Rydberg blockade on a 10-site fragment of the face-centred cubic lattice, at detuning Δ = 4

Among 10 atoms, the blockaded pairs are 1–3, 1–4, 2–3, 2–4, 2–5, 2–6, 3–4, 3–6, 4–6, 5–6, 5–7, 5–8, 5–9, 6–9, 7–8, 7–9, 7–10, 8–9, 8–10. No such pair may be doubly excited. In units of half the Rabi frequency, H = −Σ σˣᵢ − Δk on the allowed configurations, where k counts excited atoms and Δ = 4. Bound the lowest energy E₀.

Bounds, including those on Hψ/ψ, ⟨k⟩ and the cliques' levels, are rounded outwards (lower ones down, upper ones up). Widths come from the printed bounds.

Keeping the blockade only inside the cliques {1}, {2,3,4,6}, {5,7,8,9}, {10} enlarges the space, which can only lower the energy. Each clique is then a superatom whose drive grows as √size, with lowest level −(4 + √(16 + 4×4))/2 > −4.829 and −(4 + √(16 + 4×1))/2 > −4.237, so E₀ ≥ −2×4.829 − 2×4.237 = −18.132.

Off-diagonal elements are ≤ 0, so E₀ ≥ min Hψ/ψ for any ψ > 0 (Barta). The N(k) configurations with k excitations leave at most F(k) atoms free to be excited. Take ψ = 1.8ᵏ. Then Hψ/ψ (last column) is lowest for an excited set that leaves the most free:
k | N | such a set | its free atoms | F | −k/1.8 − 4k − 1.8F ≥
0 | 1 | {} | {1…10} | 10 | −18
1 | 10 | {1} | {2,5…10} | 7 | −17.16
2 | 26 | {1,2} | {7,8,9,10} | 4 | −16.32
3 | 14 | {1,2,9} | {10} | 1 | −15.47
4 | 1 | {1,2,9,10} | {} | 0 | −18.23
So this ψ gives E₀ ≥ −18.23. From above, ψ = 13ᵏ weights the rows by N×169ᵏ, mostly k = 3 (7.6%) and k = 4 (92.3%). The unrounded weights give ⟨k⟩ ≥ 3.9218, so E₀ ≤ −(4 + 2/13)⟨k⟩ ≤ −16.29.

Now let ψ be any function of k. Barta gives E₀ ≥ −17.11 if every ratio r(k) = ψ(k+1)/ψ(k) has F(k)r(k) ≤ 17.11 − 4k − k/r(k−1). Rounding each down:
  r(0) = 17.11/10 → 1.711
  r(1) = (17.11 − 4 − 1/1.711)/7 → 1.789
  r(2) = (17.11 − 8 − 2/1.789)/4 → 1.998
  r(3) = (17.11 − 12 − 3/1.998)/1 → 3.608
and finally 17.11 − 16 − 4/3.608 ≈ 0.0014 ≥ 0. This is a tridiagonal eigenproblem with squared off-diagonals (k+1)F(k) = 10, 14, 12, 4. Rayleigh's upper bound replaces F(k) by its mean (k+1)N(k+1)/N(k), giving 10, 2²×26/10 ≈ 10.4, 3²×14/26 ≈ 4.85, 4²×1/14 ≈ 1.14.

Or each excited atom brings its own factor:
atoms | neighbours | factor | true occupation ≈
1, 10 | 1: {3,4} | 3.69 | 0.95
2, 9 | 2: {3,4,5,6} | 3.65 | 0.95
3, 4, 7, 8 | 3: {1,2,4,6} | 0.35 | 0.0002
5, 6 | 5: {2,6,7,8,9} | 0.5 | 0.0002
Of the 52 configurations, none is worse than the first of these three:
  {1,6,7} excited, none free: −12 − 1/3.69 − 1/0.5 − 1/0.35 ≥ −17.129
  {1,2,9,10} excited, none free: −16 − 2/3.69 − 2/3.65 ≥ −17.090
  none excited, all free: −2×3.69 − 2×3.65 − 4×0.35 − 2×0.5 ≥ −17.080
So E₀ ≥ −17.129, against −18.23 with one factor.

Barta's and Rayleigh's bounds, each optimized separately, with parameters counted after symmetry and widths relative to the 0.94828 that driving provably gains below −16:
  ψ(k), from the two tridiagonal eigenvalues (4 parameters): [−17.1089, −16.3123], 84%
  a factor per excited atom (4 parameters): [−17.0906, −16.9480], 15%
  × a function of k (7 parameters): [−16.9600, −16.9481], 1.3%
  × a factor per free atom (10 parameters): [−16.94887, −16.94828], 0.062%
  × second-neighbour pair factors (12 parameters): [−16.94850, −16.94828], 0.023%
  eigenvector (all 52 configurations): [−16.94829, −16.94828]

Eigenvectors also give E₀ ≥ −16.0053 at Δ = 3.75 and −17.8973 at 4.25. By concavity in Δ, the ground state's ⟨k⟩ lies between 4(16.94828 − 16.0053) = 3.77192 and 4(17.8973 − 16.94828) = 3.79608. So a measurement finds the one maximum independent set with probability ≥ ⟨k⟩ − 3 ≥ 0.77192 (numerically 0.80).